A lower bound from overlapping impurity models for a 10-site piece of the triangular lattice in the Hubbard model

The sites, with one orbital each, lie on a triangular grid:

 1   2       3   4
   5   6   7   8
 9      10

The 14 nearest-neighbour bonds are 1–2, 3–4, 5–6–7–8, 1–5, 2–5, 2–6, 3–7, 3–8, 4–8, 5–9, 6–10 and 7–10. The Hamiltonian is H = −t Σ hᵢⱼ + U Σ nᵢ↑nᵢ↓, where hᵢⱼ = Σσ (c†ᵢσ cⱼσ + h.c.) hops along a bond. Here t = 1 and U = 6, so energies are in units of t.

We bound E₀, the lowest energy of this finite lattice model with nine electrons, by writing H as small impurity models plus free electrons.

Bounds are rounded outwards (lower ones down, upper ones up). Gaps and their percentages come from the printed numbers.

The one-electron levels are −3.105, −2.482, −1.267, −0.314, 0.424, 0.663, 1, 1.327, 1.701 and 2.054, so nine free electrons leave an open shell, with one in the orbital at 0.424. The best determinant found gives −5.305 and a Lanczos vector of spin 1/2 over 52,920 determinants gives E₀ ≤ −6.883. The difference, 1.578, serves as the correlation energy.

Let P be the spin-summed density matrix of free electrons at a temperature τ. For τ = 1, the best of seven tried for single sites, the chemical potential is −0.14 and the occupations, each rounded from its full value, are 1.90, 1.82, 1.51, 1.09, 0.72, 0.62, 0.48, 0.37, 0.27 and 0.20. In P, site i is tied to just one other orbital, its bath fᵢ ∝ Σ Pᵢⱼcⱼ over j ≠ i. Since 6n↑n↓ = 3(n − 1)² + 3(n − 1), we take from H, for each site, the two-orbital piece 3(nᵢ − 1)² − vΣσ(c†ᵢσfᵢσ + h.c.) + a(nᵢ − 1) + b(Σσ f†ᵢσfᵢσ − 1), with fᵢ normalized. What remains has no interaction, and the lowest energies of all the parts add up to a lower bound, although the fᵢ overlap. A piece's lowest energy is taken over all electron numbers. Below, fᵢ is row i of 100P, rounded and without its smallest entries, for the first of the equivalent sites; v, a and b are tuned; and the slack is the piece's mean in the symmetry-averaged trial state less its bound.

sites | fᵢ ∝ | v | a | b | energy ≥ | slack
1 | 38c₂ + 35c₅ − 5c₁₀ − 4c₇ | 0.49 | 0.89 | −0.27 | −0.3285 | 0.114
2 | 38c₁ + 37c₅ + 34c₆ − 3c₉ − 3c₁₀ − 2c₇ | 0.74 | 1.02 | −0.46 | −0.7038 | 0.220
3, 8 | 39c₈ + 38c₄ + 33c₇ − 3c₆ − 3c₁₀ | 0.66 | 1.18 | −0.45 | −0.6071 | 0.216
4 | 38c₃ + 38c₈ − 5c₁₀ − 4c₆ − 2c₇ | 0.46 | 0.98 | −0.25 | −0.2995 | 0.164
5 | 39c₉ + 37c₂ + 35c₁ + 31c₆ − 3c₁₀ − 2c₇ | 0.74 | 0.88 | −0.14 | −0.6508 | 0.279
6 | 38c₁₀ + 34c₂ + 34c₇ + 31c₅ − 4c₄ − 3c₃ − 3c₈ | 0.75 | 0.9 | −0.46 | −0.7025 | 0.265
7 | 38c₁₀ + 34c₆ + 33c₃ + 33c₈ − 4c₁ − 2c₂ − 2c₄ − 2c₅ − 2c₉ | 0.75 | 0.84 | −0.59 | −0.7136 | 0.301
9 | 39c₅ − 3c₂ − 2c₇ − 2c₁₀ | 0.54 | 0.87 | 0.24 | −0.3599 | 0.067
10 | 38c₆ + 38c₇ − 5c₁ − 5c₄ − 3c₂ − 3c₃ − 3c₅ − 3c₈ − 2c₉ | 0.48 | 1.08 | −0.01 | −0.3121 | 0.178

The 10 pieces add up to at least −5.2849. H's one-body matrix less theirs has eigenvalues e = −1.084, −0.850, −0.833, −0.827, −0.825, −0.824, −0.819, −0.784, −0.246 and 0.112, and the remainder is Σ e(n − 1) over those orbitals, plus (U/2)(9 − 10) = −3. With 9 electrons Σ e(n − 1) is at least −1.034, so E₀ ≥ −3 − 1.034 − 5.2849 = −9.3189. The 10 pieces' slacks add up to 2.020, which is 83% of the 2.4359 between this and the upper bound.

With P unrounded, τ sets how far the baths reach. A piece can also be a bond with its baths (orthogonalized to it and each other), any one-body terms and tuned shares of U. Each bound is found and verified in about 0.2 s for sites and 1.2 s for bonds, and gaps are shares of the correlation energy.

τ | neighbours' share of Σ Pᵢⱼ², i ≠ j | E₀ ≥ from 10 sites | gap | E₀ ≥ from 14 bonds | gap
0.1 | 90% | −10.176 | 209% | −8.495 | 102%
0.2 | 91% | −9.962 | 195% | −8.435 | 98%
0.3 | 93% | −9.827 | 187% | −8.398 | 96%
0.5 | 96% | −9.601 | 172% | −8.300 | 90%
0.7 | 98% | −9.439 | 162% | −8.186 | 83%
1 | 99% | −9.310 | 154% | −8.063 | 75%
2 | 99.9% | −9.355 | 157% | −7.957 | 68%

Without baths, the bounds and gaps are −13.619 (427%) for sites, −11.515 (294%) for bonds, −9.260 (151%) for triples and −7.801 (58%) for connected sets of four. At best, −7.801 ≤ E₀ ≤ −6.883. At other U, the best of those temperatures give:

U | best determinant | E₀ ≤ | τ | E₀ ≥ from sites | gap | τ | E₀ ≥ from bonds | gap
0.5 | −12.8738 | −12.9063 | 0.2 | −13.1281 | 682% | 0.1 | −12.9599 | 165%
1 | −11.851 | −11.983 | 0.2 | −12.402 | 317% | 0.7 | −12.136 | 116%
2 | −9.870 | −10.403 | 0.3 | −11.331 | 174% | 1 | −10.759 | 67%
4 | −6.919 | −8.204 | 1 | −10.042 | 143% | 2 | −9.010 | 63%
8 | −4.419 | −6.049 | 2 | −8.844 | 171% | 2 | −7.311 | 77%